The best order of 6 unequal screened charges in a linear harmonic trap

6 classical particles move on the x axis: 2 of kind A (charge q = 2, trap energy x²), 3 of kind B (charge q = 6, trap energy 3x²) and 1 of kind C (charge q = 9, trap energy 4.5x²). A pair at distance r adds qq′ exp(−r)/r. Find the order in the ground state, and enclose its energy E₀.

Bounds, including the cost of other orders, are rounded outwards (lower ones down, upper ones up), and the closest rival's energy down and its slack up. Percentages come from the printed bounds.

Clusters first. Write each trap energy as kx²/2. The k total 31, so Lagrange's identity bounds the trap energy below by Σ_pairs kk′r²/62, and each pair can be minimized alone.
pair | number | energy | best r | minimum
AA | 1 | (2/31)r² + 4 exp(−r)/r | 2.216 | 0.5136
AB | 6 | (6/31)r² + 12 exp(−r)/r | 2.216 | 1.5409
AC | 2 | (9/31)r² + 18 exp(−r)/r | 2.216 | 2.3114
BB | 3 | (18/31)r² + 36 exp(−r)/r | 2.216 | 4.6228
BC | 3 | (27/31)r² + 54 exp(−r)/r | 2.216 | 6.9342
So E₀ ≥ 49.05. The sum of a triple's three such pair energies has the minimum (certified as below) ABA 4.222 (×3), ACA 5.801 (×1), ABB 9.337 (×6), ACB 12.579 (×6), BBB 18.129 (×1), BCB 23.329 (×3). Each pair lies in 4 triples, and dividing the total by 4 gives E₀ ≥ 59.51. The 15 clusters of 4, divided by 6, give 69.35. The 6 clusters of 5, divided by 4, give 77.78.

In a fixed order each pair energy is convex in x′ − x, so it lies above its tangent at trial positions, a constant force qq′ e⁻ʳ(1 + r)/r². The particles then decouple. With G the net force on one from the others, minimizing kx²/2 − Gx gives E ≥ E_trial − Σ (kx − G)²/(2k) for that whole order. Take ABBCBA at −3.2, −2.01, −0.77, 0.55, 1.96, 3.16. For each later particle, a row gives the distance, the pair energy and the force on that particle.
A₁ | 1.19, 3.06778, 5.6457 | 2.43, 0.43475, 0.6137 | 3.75, 0.11289, 0.143 | 5.16, 0.01335, 0.0159 | 6.36, 0.00109, 0.0013
B₂ | 1.24, 8.40148, 15.1769 | 2.56, 1.63065, 2.2676 | 3.97, 0.17114, 0.2143 | 5.17, 0.01319, 0.0157
B₃ | 1.32, 10.92826, 19.2072 | 2.73, 0.86003, 1.1751 | 3.93, 0.05998, 0.0752
C₄ | 1.41, 9.35017, 15.9815 | 2.61, 0.50713, 0.7014
B₅ | 1.2, 3.01194, 5.5219
particle | G | kx | slack
A₁ | −6.4196 | −6.4 | 9.6×10⁻⁵
B₂ | −12.0288 | −12.06 | 8.1×10⁻⁵
B₃ | −4.6669 | −4.62 | 0.00018
C₄ | 4.9349 | 4.95 | 1.3×10⁻⁵
B₅ | 11.8649 | 11.76 | 0.00092
A₆ | 6.3155 | 6.32 | 5.1×10⁻⁶
The rows' pair energies sum to 3.62986 + 10.21646 + 11.84827 + 9.8573 + 3.01194, and the trap adds 47.01065. The minimum for ABBCBA is therefore in [85.5731, 85.5745].

trial for ABBCBA | lower | upper | gap/E₀
equal spacing 1.3 from −3.35, matched to the equilibrium | 80.4 | 86.1 | 6.7%
equilibrium rounded to 0.1 | 83.0 | 85.8 | 3.3%
equilibrium rounded to 0.01 | 85.5731 | 85.5745 | 0.0016%
equilibrium rounded to 0.001 | 85.574271 | 85.574319 | 5.6×10⁻⁵%
Measured from the final upper bound, the cluster bounds leave 43%, 30%, 19% and 9.1%.

The closest rival, AABCBB, taken at −3.34, −2.52, −1.51, −0.15, 1.18, 2.5, has the unbalanced forces −0.063, 0.066, 0.165, −0.446, 0.31, 0.017, so it can't go below its energy less its slack, 86.701 − 0.024 = 86.677. Certifying all 30 orders (up to reflection) at their equilibria, in interval arithmetic, took 0.02 s. The table has the lowest 14 and the highest two.
rank | order | spacings | E, at least
1 | ABBCBA | 1.19, 1.24, 1.32, 1.41, 1.20 | 85.574312
2 | AABCBB | 0.82, 1.01, 1.36, 1.34, 1.32 | 86.69
3 | ABBBCA | 1.19, 1.23, 1.15, 1.35, 1.38 | 87.14
4 | AABBCB | 0.82, 1.00, 1.19, 1.32, 1.50 | 87.26
5 | AACBBB | 0.84, 1.17, 1.32, 1.17, 1.31 | 87.56
6 | ABBCAB | 1.19, 1.24, 1.32, 1.05, 0.97 | 87.71
7 | ABCBAB | 1.20, 1.41, 1.31, 0.89, 0.96 | 87.88
8 | ABACBB | 1.18, 0.91, 1.01, 1.33, 1.32 | 87.92
9 | ABCABB | 1.20, 1.40, 0.98, 0.86, 1.30 | 88.45
10 | ABABCB | 1.18, 0.90, 0.86, 1.31, 1.50 | 88.65
11 | ABBACB | 1.19, 1.22, 0.84, 0.98, 1.49 | 88.89
12 | ACBBAB | 1.38, 1.35, 1.14, 0.89, 0.95 | 89.48
13 | AABBBC | 0.82, 1.00, 1.18, 1.15, 1.39 | 89.64
14 | ACABBB | 1.37, 1.01, 0.84, 1.16, 1.31 | 89.97
29 | BBBAAC | 1.30, 1.15, 0.81, 0.57, 1.01 | 94.30
30 | BBAABC | 1.29, 0.82, 0.55, 0.80, 1.37 | 95.00
The first equilibrium's energy is at most 85.574313. So 85.574312 ≤ E₀ ≤ 85.574313, and the ground state is ABBCBA. Any inequivalent order costs at least 1.1 more, about 1.3% of E₀.